BH₃⁷⁺ as an irregular planar cluster: a two-sided bound from Temple's inequality, with the next level bounded by Sturmians

An electron moves around these fixed nuclei, with positions (x, y, z) in bohr:
  1: charge 5 at (0.01, 0, 0)
  2: charge 1 at (−0.18, 0.25, 0)
  3: charge 1 at (−0.53, 0.07, 0)
  4: charge 1 at (−0.27, −0.08, 0)
E is the ground-state energy. In atomic units, without the constant repulsion between the nuclei, H = −∇²/2 + V, where V is the sum over the nuclei of −(charge)/(distance from the nucleus). Write Δ for ∇².
A variational calculation with many Gaussians gives E ≈ −20.629 (computed). It guides the search, but the proof does not rely on it. The task is to bound E from both sides, without a basis set. Proved bounds are rounded outwards at each step, and the window comes from the printed bounds.

Let E₁ be the next level among states that are even in z, as the lowest one is. On these states (H − E)(H − E₁) ≥ 0, as no level lies between. For a trial state with mean ⟨H⟩ < E₁ and variance σ² = ⟨H²⟩ − ⟨H⟩², that gives
  ⟨H⟩ − σ²/(E₁ − ⟨H⟩) ≤ E ≤ ⟨H⟩ (Temple's inequality).
E₁ may be replaced by a proved lower bound that is still above ⟨H⟩, but not by a variational estimate, which is too high. So first bound E₁ from below.

Let T = (k² − ∇²)/2. By the Birman–Schwinger principle, H has as many levels below −k²/2 as −kT⁻¹V has eigenvalues above k. For one nucleus of charge Z, that operator's eigenvalues are Z/n, and its eigenfunctions are the Sturmians of shell n, which are hydrogen-like orbitals that all have the exponent k. Keep the shells n ≤ N on each nucleus, and raise its other eigenvalues to Z/(N + 1). In the inner product ⟨f|T|g⟩, that gives
  −kT⁻¹V ≤ C + F,
where the number C is the sum of Z/(N + 1) over the nuclei, and F is the sum of Z(1/n − 1/(N + 1)) times the projection on each shell that is kept. F has finite rank, so its eigenvalues are those of a small matrix of the Sturmians' overlaps. These are polynomials times exponentials, such as (1 + kR) exp(−kR) for two 1s Sturmians a distance R apart. If C plus F's second largest eigenvalue on these states is at most k, then E₁ ≥ −k²/2. Here are the smallest such k, rounded up, as shells are added:
  N | size of the matrix | C | k | F's two largest eigenvalues | −k²/2, rounded down
  1 | 4 | 4.000 | 4.61 | 2.990, 0.603 | −10.7
  2 | 16 | 2.667 | 4.27 | 4.281, 1.600 | −9.2
One more step, not shown, raises the bound by less than 5% of its distance from the computed E, so it is not kept. At k = 4.27, the condition was verified in interval arithmetic, which proves E₁ ≥ −9.2.

Terms that are alike share a coefficient, and are written as sums:
  Σ is over all the nuclei
  Σ_A is over nucleus 1
  Σ_B is over nucleus 2
  Σ_D is over nucleus 4
  Σ_K is over the pair (1, 2), 0.31 apart
  Σ_L is over the pair (1, 4), 0.29 apart
  Σ_M is over the pair (3, 4), 0.30 apart
  Σ_N is over the pair (2, 4), 0.34 apart
  Σ_O is over the pair (2, 3), 0.39 apart
  Σ_T is over the triple (1, 2, 4)
Inside a sum, a, b and d are the electron's distances from the first, second and third nucleus. So |∇a| = 1 and Δa = 2/a, and c = ∇a·∇b is the cosine of the angle between the directions to the two nuclei. Also r² = x² + y² + z².

Now take ψ = P, with P a combination of Slater-like functions, so that Hψ = VP − ΔP/2. The variance is the mean square of Hψ/ψ − ⟨H⟩, the deviation of the local energy. The tables of regions show where that is large, but do not steer the search. Each round scans a fixed list of functions, with exponents and constants sized from the variational calculation, skipping any that are nearly combinations of those in use. Of the candidates that do not raise ⟨H⟩ too far, it keeps the one that gives the least σ². The others shown are sampled afterwards, favouring a low σ² or ⟨H⟩ but leaving out near-ties with the one kept. These rounds are only computed, and the last state is then treated rigorously.

Using the computed E, draw an exponent at random near 0.9√(−2E), and round it. Start with equal orbitals on all the nuclei, P = Σ(exp(−5.8a)).
Then ⟨H⟩ ≈ −16.8 and σ² ≈ 210. Temple's correction is about 210/7.6 ≈ 28.

Round 1. The variance comes from these regions:
  region | probability | share of σ² | mean deviation there
  within 0.1 of nucleus 1 | 3% | 8% | −22
  within 0.1 of nucleus 2 | 3% | 24% | 28
  within 0.1 of nucleus 3 | 2% | 30% | 38
  within 0.1 of nucleus 4 | 3% | 21% | 23
  in between | 85% | 17% | −2
  over 0.5 from every nucleus | 4% | under 0.5% | −2.2
Some of the candidates have these Laplacians:
  f = Σ_N(exp(−5a − 5b)), Δf = Σ_N((−10/a − 10/b + 50 + 50c) exp(−5a − 5b)).
  f = Σ_B(exp(−5.8a)), Δf = Σ_B((33.64 − 11.6/a) exp(−5.8a)).
  f = Σ_A(exp(−5.8a)/(1 + a)), Δf = Σ_A((−11.6/(a(1 + a)) + 33.64/(1 + a) − 2/(a(1 + a)²) + 11.6/(1 + a)² + 2/(1 + a)³) exp(−5.8a)).
  f = Σ_L(b exp(−5.8a)), Δf = Σ_L((2/b − 11.6b/a + 33.64b − 11.6c) exp(−5.8a)).
  f = Σ_L(exp(−5.8a)/(1 + b)), Δf = Σ_L((−11.6/(a(1 + b)) + 33.64/(1 + b) − 2/(b(1 + b)²) + 11.6c/(1 + b)² + 2/(1 + b)³) exp(−5.8a)).
With the coefficients that minimize σ² for each of the 90 candidates, the results include:
  function | its coefficient | ⟨H⟩ | σ²
  Σ_N(exp(−5a − 5b)) | −1.8 | −16.77 | 194
  Σ_B(exp(−5.8a)) | −0.31 | −16.80 | 204
  Σ_A(exp(−5.8a)/(1 + a)) | 5.8 | −20.22 | 62.9
  Σ_L(b exp(−5.8a)) | 16 | −18.63 | 68.8
  Σ_L(exp(−5.8a)/(1 + b)) | 17 | −20.45 | 19.9
Keep Σ_L(exp(−5.8a)/(1 + b)). Rounded, P = Σ(exp(−5.8a)) + 20 Σ_L(exp(−5.8a)/(1 + b)).
Then ⟨H⟩ ≈ −20.4 and σ² ≈ 20. Temple's correction is about 20/11 ≈ 1.8.

Round 2. The variance comes from these regions:
  region | probability | share of σ² | mean deviation there
  within 0.1 of nucleus 1 | 11% | 62% | 7
  within 0.1 of nucleus 2 | 1% | 2% | −2
  within 0.1 of nucleus 3 | under 0.5% | 7% | 16
  within 0.1 of nucleus 4 | 2% | 8% | 5
  in between | 83% | 21% | −1.1
  over 0.5 from every nucleus | 3% | under 0.5% | −1.1
Some of the candidates have these Laplacians:
  f = Σ_K((a + b) exp(−2.9a − 2.9b)), Δf = Σ_K((2/a − 5.8(a + b)/a + 2/b − 5.8(a + b)/b − 11.6(1 + c) + 16.82(1 + c)(a + b)) exp(−2.9a − 2.9b)).
  f = Σ_K(ab exp(−5a − 5b)), Δf = Σ_K((2a/b + 2b/a − 10a(2 + c) − 10b(2 + c) + 2c + 50ab(1 + c)) exp(−5a − 5b)).
  f = Σ_A(a² exp(−10a)), Δf = Σ_A((6 − 60a + 100a²) exp(−10a)).
  f = Σ_N(exp(−5.8a − 2.9b)), Δf = Σ_N((−11.6/a − 5.8/b + 8.41(5 + 4c)) exp(−5.8a − 2.9b)).
  f = Σ_K((a − b) exp(−5.8a)), Δf = Σ_K((2/a − 11.6(a − b)/a − 2/b + 11.6(c − 1) + 33.64(a − b)) exp(−5.8a)).
With the coefficients that minimize σ² for each of the 89 candidates, the results include:
  function | its coefficient | ⟨H⟩ | σ²
  Σ_K((a + b) exp(−2.9a − 2.9b)) | 15 | −20.49 | 5.69
  Σ_K(ab exp(−5a − 5b)) | 110 | −20.57 | 7.84
  Σ_A(a² exp(−10a)) | 180 | −20.55 | 6.91
  Σ_N(exp(−5.8a − 2.9b)) | 1.8 | −20.46 | 19.0
  Σ_K((a − b) exp(−5.8a)) | 14 | −20.50 | 8.30
Keep Σ_K((a + b) exp(−2.9a − 2.9b)). Rounded, P = Σ(exp(−5.8a)) + 30 Σ_L(exp(−5.8a)/(1 + b)) + 15 Σ_K((a + b) exp(−2.9a − 2.9b)).
Then ⟨H⟩ ≈ −20.51 and σ² ≈ 5.8. Temple's correction is about 5.8/11 ≈ 0.53.

Round 3. The variance comes from these regions:
  region | probability | share of σ² | mean deviation there
  within 0.1 of nucleus 1 | 8% | 24% | 1.7
  within 0.1 of nucleus 2 | 1% | 9% | −5
  within 0.1 of nucleus 3 | under 0.5% | 3% | 5
  within 0.1 of nucleus 4 | 2% | 3% | 1.2
  in between | 83% | 53% | −0.3
  over 0.5 from every nucleus | 6% | 8% | 2.7
Some of the candidates have these Laplacians:
  f = Σ_B(a² exp(−10a)), Δf = Σ_B((6 − 60a + 100a²) exp(−10a)).
  f = Σ_O(exp(−2.9a − 5.8b)), Δf = Σ_O((−5.8/a − 11.6/b + 8.41(5 + 4c)) exp(−2.9a − 5.8b)).
  f = Σ_K(ab exp(−2.9a − 2.9b)), Δf = Σ_K((2a/b + 2b/a − 5.8a(2 + c) − 5.8b(2 + c) + 2c + 16.82ab(1 + c)) exp(−2.9a − 2.9b)).
  f = Σ_K(exp(−2.9a − 2.9b)), Δf = Σ_K((−5.8/a − 5.8/b + 16.82(1 + c)) exp(−2.9a − 2.9b)).
With the coefficients that minimize σ² for each of the 88 candidates, the results include:
  function | its coefficient | ⟨H⟩ | σ²
  Σ_T(exp(−2a − 2b − 2d)) | 20 | −20.57 | 2.88
  Σ_B(a² exp(−10a)) | −30 | −20.48 | 5.56
  Σ_O(exp(−2.9a − 5.8b)) | −0.86 | −20.49 | 5.60
  Σ_K(ab exp(−2.9a − 2.9b)) | −35 | −20.55 | 4.80
  Σ_K(exp(−2.9a − 2.9b)) | 12 | −20.55 | 2.69
Keep Σ_K(exp(−2.9a − 2.9b)). Rounded, P = Σ(exp(−5.8a)) + 50 Σ_L(exp(−5.8a)/(1 + b)) + 20 Σ_K((a + b) exp(−2.9a − 2.9b)) + 12 Σ_K(exp(−2.9a − 2.9b)).
Then ⟨H⟩ ≈ −20.54 and σ² ≈ 2.7. Temple's correction is about 2.7/11 ≈ 0.25.

Round 4. The variance comes from these regions:
  region | probability | share of σ² | mean deviation there
  within 0.1 of nucleus 1 | 8% | 16% | 0.5
  within 0.1 of nucleus 2 | 1% | 9% | 2.7
  within 0.1 of nucleus 3 | under 0.5% | 1% | −1.9
  within 0.1 of nucleus 4 | 2% | 3% | −1.5
  in between | 84% | 60% | −0.2
  over 0.5 from every nucleus | 5% | 11% | 2.2
Some of the candidates have these Laplacians:
  f = Σ_N(b exp(−5.8a)), Δf = Σ_N((2/b − 11.6b/a + 33.64b − 11.6c) exp(−5.8a)).
  f = Σ_K(b² exp(−5.8a)), Δf = Σ_K((6 − 11.6b²/a + 33.64b² − 23.2bc) exp(−5.8a)).
  f = Σ_N((b² − a²) exp(−20b)), Δf = Σ_N((40a²/b − 120b − 400a² + 80ac + 400b²) exp(−20b)).
  f = Σ_N(b² exp(−5.8a)), Δf = Σ_N((6 − 11.6b²/a + 33.64b² − 23.2bc) exp(−5.8a)).
With the coefficients that minimize σ² for each of the 87 candidates, the results include:
  function | its coefficient | ⟨H⟩ | σ²
  Σ_N(b exp(−5.8a)) | −5.9 | −20.596 | 1.36
  Σ_K(b² exp(−5.8a)) | no gain (meaning under about 1%)
  Σ_N((b² − a²) exp(−20b)) | no gain
  Σ_N(b² exp(−5.8a)) | −13 | −20.607 | 1.24
Keep Σ_N(b² exp(−5.8a)). Rounded, P = Σ(exp(−5.8a)) + 36 Σ_L(exp(−5.8a)/(1 + b)) + 16 Σ_K((a + b) exp(−2.9a − 2.9b)) + 10 Σ_K(exp(−2.9a − 2.9b)) − 13 Σ_N(b² exp(−5.8a)).
Then ⟨H⟩ ≈ −20.61 and σ² ≈ 1.3. Temple's correction is about 1.3/11 ≈ 0.12.

Round 5. The variance comes from these regions:
  region | probability | share of σ² | mean deviation there
  within 0.1 of nucleus 1 | 8% | 21% | 0.1
  within 0.1 of nucleus 2 | 1% | 9% | 1.0
  within 0.1 of nucleus 3 | under 0.5% | 3% | 1.6
  within 0.1 of nucleus 4 | 2% | 4% | −0.5
  in between | 84% | 56% | −0.1
  over 0.5 from every nucleus | 5% | 7% | 1.2
Some of the candidates have these Laplacians:
  f = Σ_A(a exp(−10a)), Δf = Σ_A((2/a − 40 + 100a) exp(−10a)).
  f = Σ_M(exp(−5.8a)/(0.2 + b)), Δf = Σ_M((−11.6/(a(0.2 + b)) + 33.64/(0.2 + b) − 2/(b(0.2 + b)²) + 11.6c/(0.2 + b)² + 2/(0.2 + b)³) exp(−5.8a)).
  f = Σ_A(a³ exp(−5.8a)), Δf = Σ_A((12a − 46.4a² + 33.64a³) exp(−5.8a)).
With the coefficients that minimize σ² for each of the 86 candidates, the results include:
  function | its coefficient | ⟨H⟩ | σ²
  Σ_K(ab exp(−2.9a − 2.9b)) | −9.4 | −20.610 | 1.21
  Σ_A(a exp(−10a)) | 6.5 | −20.614 | 1.06
  Σ_M(exp(−5.8a)/(0.2 + b)) | no gain
  Σ_A(a³ exp(−5.8a)) | −15 | −20.612 | 1.13
Keep Σ_A(a exp(−10a)). Rounded, P = Σ(exp(−5.8a)) + 37 Σ_L(exp(−5.8a)/(1 + b)) + 14 Σ_K((a + b) exp(−2.9a − 2.9b)) + 9 Σ_K(exp(−2.9a − 2.9b)) − 10 Σ_N(b² exp(−5.8a)) + 7 Σ_A(a exp(−10a)).
Then ⟨H⟩ ≈ −20.614 and σ² ≈ 1.1. Temple's correction is about 1.1/11 ≈ 0.10.

Round 6. The variance comes from these regions:
  region | probability | share of σ² | mean deviation there
  within 0.1 of nucleus 1 | 9% | 22% | 0.3
  within 0.1 of nucleus 2 | 1% | 4% | 0.8
  within 0.1 of nucleus 3 | under 0.5% | 5% | 2
  within 0.1 of nucleus 4 | 2% | 5% | −0.4
  in between | 84% | 58% | −0.1
  over 0.5 from every nucleus | 4% | 6% | 1.0
Some of the candidates have these Laplacians:
  f = Σ_A(exp(−5.8a)/(0.2 + a)), Δf = Σ_A((−11.6/(a(0.2 + a)) + 33.64/(0.2 + a) − 2/(a(0.2 + a)²) + 11.6/(0.2 + a)² + 2/(0.2 + a)³) exp(−5.8a)).
  f = Σ_O(a² exp(−5.8b)), Δf = Σ_O((6 − 11.6a²/b + 33.64a² − 23.2ac) exp(−5.8b)).
  f = Σ_L((a² − b²) exp(−20a)), Δf = Σ_L((−120a + 40b²/a + 400a² − 400b² + 80bc) exp(−20a)).
  f = Σ_M(b² exp(−5.8a)), Δf = Σ_M((6 − 11.6b²/a + 33.64b² − 23.2bc) exp(−5.8a)).
  f = Σ_D(exp(−20a)), Δf = Σ_D((400 − 40/a) exp(−20a)).
With the coefficients that minimize σ² for each of the 85 candidates, the results include:
  function | its coefficient | ⟨H⟩ | σ²
  Σ_A(exp(−5.8a)/(0.2 + a)) | 1.1 | −20.613 | 0.871
  Σ_O(a² exp(−5.8b)) | −1.6 | −20.615 | 0.995
  Σ_L((a² − b²) exp(−20a)) | −17 | −20.617 | 0.739
  Σ_M(b² exp(−5.8a)) | −3.0 | −20.616 | 0.945
  Σ_D(exp(−20a)) | −0.074 | −20.615 | 1.05
Keep Σ_L((a² − b²) exp(−20a)). Rounded, P = Σ(exp(−5.8a)) + 36 Σ_L(exp(−5.8a)/(1 + b)) + 13 Σ_K((a + b) exp(−2.9a − 2.9b)) + 9 Σ_K(exp(−2.9a − 2.9b)) − 10 Σ_N(b² exp(−5.8a)) + 25 Σ_A(a exp(−10a)) − 17 Σ_L((a² − b²) exp(−20a)).
Then ⟨H⟩ ≈ −20.618 and σ² ≈ 0.75. Temple's correction is about 0.75/11 ≈ 0.068.

Round 7. The variance comes from these regions:
  region | probability | share of σ² | mean deviation there
  within 0.1 of nucleus 1 | 9% | 9% | 0.1
  within 0.1 of nucleus 2 | 1% | 6% | 0.7
  within 0.1 of nucleus 3 | under 0.5% | 7% | 2
  within 0.1 of nucleus 4 | 2% | 7% | −0.5
  in between | 84% | 67% | −0.1
  over 0.5 from every nucleus | 4% | 4% | 0.7
Some of the candidates have these Laplacians:
  f = Σ_O((b² − a²) exp(−10b)), Δf = Σ_O((20a²/b − 60b − 100a² + 40ac + 100b²) exp(−10b)).
  f = Σ_O(exp(−5.8a − 2.9b)), Δf = Σ_O((−11.6/a − 5.8/b + 8.41(5 + 4c)) exp(−5.8a − 2.9b)).
  f = Σ_M(ab exp(−10a − 10b)), Δf = Σ_M((2a/b + 2b/a − 20a(2 + c) − 20b(2 + c) + 2c + 200ab(1 + c)) exp(−10a − 10b)).
  f = Σ_O(exp(−5.8b)/(1 + a)), Δf = Σ_O((−11.6/(b(1 + a)) + 33.64/(1 + a) − 2/(a(1 + a)²) + 11.6c/(1 + a)² + 2/(1 + a)³) exp(−5.8b)).
  f = Σ_M(exp(−2.9a − 2.9b)), Δf = Σ_M((−5.8/a − 5.8/b + 16.82(1 + c)) exp(−2.9a − 2.9b)).
With the coefficients that minimize σ² for each of the 84 candidates, the results include:
  function | its coefficient | ⟨H⟩ | σ²
  Σ_O((b² − a²) exp(−10b)) | 1.8 | −20.620 | 0.647
  Σ_O(exp(−5.8a − 2.9b)) | −0.57 | −20.617 | 0.731
  Σ_M(ab exp(−10a − 10b)) | 180 | −20.621 | 0.594
  Σ_O(exp(−5.8b)/(1 + a)) | −0.41 | −20.618 | 0.704
  Σ_M(exp(−2.9a − 2.9b)) | 14 | −20.620 | 0.517
Keep Σ_M(exp(−2.9a − 2.9b)). Rounded, P = Σ(exp(−5.8a)) + 170 Σ_L(exp(−5.8a)/(1 + b)) + 50 Σ_K((a + b) exp(−2.9a − 2.9b)) + 50 Σ_K(exp(−2.9a − 2.9b)) − 30 Σ_N(b² exp(−5.8a)) + 120 Σ_A(a exp(−10a)) − 80 Σ_L((a² − b²) exp(−20a)) + 14 Σ_M(exp(−2.9a − 2.9b)).
Then ⟨H⟩ ≈ −20.620 and σ² ≈ 0.52. Temple's correction is about 0.52/11 ≈ 0.047.
One more round still finds a gain, but only seven rounds were planned, so stop here.

For the last state kept, integration with interval arithmetic on boxes, with separate bounds at the nuclei and far away, gives −20.6234 ≤ ⟨H⟩ ≤ −20.6160 and σ² ≤ 0.526. Temple's correction is at most 0.526/11.4 ≤ 0.0462, which proves −20.6696 ≤ E ≤ −20.6160, a window of 0.054.